A three-state model of the C2–C3 π bond order in borirene, bounded by hand

Borirene, C₂H₃B, is the planar ring BH–CH–CH, numbered 1 to 3 in that order. The ring atoms lie on a circle in the yz plane, with z pointing from its centre to B1 and numbers increasing from +z towards +y, and outside bonds are radial. Its bonds, and their symmetric copies, are B1–C2 = 1.48, C2–C3 = 1.34, B–H = 1.19 and C–H = 1.09 Å. Take the Coulomb Hamiltonian Ĥ of 2 π electrons (18 more are frozen) in 3 orbitals: π₁² of Hartree–Fock (RHF) in cc-pVDZ, and the 2 virtual π combinations closest to the STO-3G space. A is the C2–C3 π bond order, ½(u†v + v†u) summed over spin, for their atomic p_x orbitals u and v. Atomic orbitals are the valence STO-3G functions, projected on the active orbitals and Löwdin-orthogonalized.

Keep only the RHF determinant Φ and the normalized parts π₁² → π₂² of ĤΦ and π₁ → π₃ of AΦ. In that order, rounding defines a finite model. With rows separated by semicolons, the energy above Φ's, in 0.01 Eh, is
H = [0, 12, 0; 12, 82, 9; 0, 9, 49],
and A = 0.812 + 0.1B, with
B = [0, 0, 3; 0, −18, 0; 3, 0, −3].
Enclose ⟨B⟩ in the lowest eigenvector ψ of H, whose eigenvalue is E₀. Bounds are rounded outwards.

The bounds on s² and 2sΔ, and the second proof's energy U, are rounded up before they are used. Widths and the percentage come from the printed numbers.

Without its first row and column, H has Gershgorin discs that start at 82 − 9 = 73 and 49 − 9 = 40. By interlacing, its second eigenvalue is at least β = 40. The discs of B give −18 ≤ B ≤ 3. A trial vector with mean energy U and variance σ² is within an angle of ψ whose sine s obeys s² ≤ σ²/(σ² + (β − U)²). If B has mean b and variance Δ² in it, splitting ψ along and across it gives b − 2sΔ − s²(b + 18) ≤ ⟨B⟩ ≤ b + 2sΔ + s²(3 − b).

Φ itself has U = b = 0, σ² = 12² = 144 and Δ² = 3² = 9. So s² ≤ 144/(144 + 40²) ≈ 0.0826, 2sΔ ≤ 1.73, and ⟨B⟩ lies in [−3.3, 2.0].

First-order perturbation theory gives (1, −12/82, 0/49), and 20 times that rounds to v = (20, −3, 0). Then v·v = 409, Hv = (−36, −6, −27) and Bv = (0, 54, 60), so U = −702/409 ≈ −1.71638, σ² = 2061/409 − U² ≈ 2.0932, b = −162/409 ≈ −0.396 and Δ² = 6516/409 − b² ≈ 15.77. So s² ≤ 2.0932/(2.0932 + 41.716²) ≈ 0.00121, 2sΔ ≤ 0.277, and ⟨B⟩ lies in [−0.70, −0.11].

Correcting each entry but the first by its residual over H_ii − U gives (20, −3 + 11.1/83.7, 27/50.7), and 5 times that rounds to v = (100, −14, 3). Then v·v = 10205, Hv = (−168, 79, 21) and Bv = (9, 252, 291), so U = −17843/10205 ≈ −1.748457, σ² = 34906/10205 − U² ≈ 0.36338, b = −1755/10205 ≈ −0.172 and Δ² = 148266/10205 − b² ≈ 14.50. So s² ≤ 0.36338/(0.36338 + 41.748²) ≈ 0.000209, 2sΔ ≤ 0.111, and ⟨B⟩ lies in [−0.29, −0.06].

Correcting each entry but the first by its residual over H_ii − U gives (100, −14 − 54.5/83.7, 3 − 26.2/50.7), and 5 times that rounds to v = (500, −73, 12). Then v·v = 255473, Hv = (−876, 122, −69) and Bv = (36, 1314, 1464), so U = −447734/255473 ≈ −1.75256876, σ² = 787021/255473 − U² ≈ 0.0091453, b = −60354/255473 ≈ −0.236 and Δ² = 3871188/255473 − b² ≈ 15.10. So s² ≤ 0.0091453/(0.0091453 + 41.753²) ≈ 5.25×10⁻⁶, 2sΔ ≤ 0.0179, and ⟨B⟩ lies in [−0.255, −0.218].

A second proof needs no gap. If H + λB − L is positive, its mean in ψ gives λ⟨B⟩ ≥ L − E₀ ≥ L − U, with U = −1.75256 from the last v. Each L is just under the lowest eigenvalue of H + λB, found numerically, at the best of 12 round λ of each sign. For λ = 0.02 and L = −1.75735 that matrix is [1.75735, 12, 0.06; 12, 83.39735, 9; 0.06, 9, 50.69735]. Eliminating from the last row up, exactly but shown rounded, leaves [1.757279, 11.989349; 11.989349, 81.799633], and finally 1.757279 − 11.989349²/81.799633 ≈ 4×10⁻⁶. All pivots are positive, so ⟨B⟩ ≥ (−1.75735 + 1.75256)/0.02 = −0.2395.

For λ = −0.02 and L = −1.74833 that matrix is [1.74833, 12, −0.06; 12, 84.10833, 9; −0.06, 9, 50.80833]. Eliminating from the last row up, exactly but shown rounded, leaves [1.748259, 12.010628; 12.010628, 82.514103], and finally 1.748259 − 12.010628²/82.514103 ≈ 1×10⁻⁵. All pivots are positive, so ⟨B⟩ ≤ (−1.74833 + 1.75256)/(−0.02) = −0.2115.

The second proof's interval is 1.3 times narrower than the first proof's best. Together they put ⟨B⟩ in [−0.2395, −0.218], and this model's ⟨A⟩ in [0.78805, 0.7902]. Diagonalization (uncertified) gives E₀ = −1.75275, a second eigenvalue of 46.9 against β = 40, and ⟨B⟩ = −0.226, of whose size the width is 9.5%. With all ¹A₁ states of these orbitals, ⟨A⟩ would be 0.78; the bounds cover neither the truncation nor the rounding.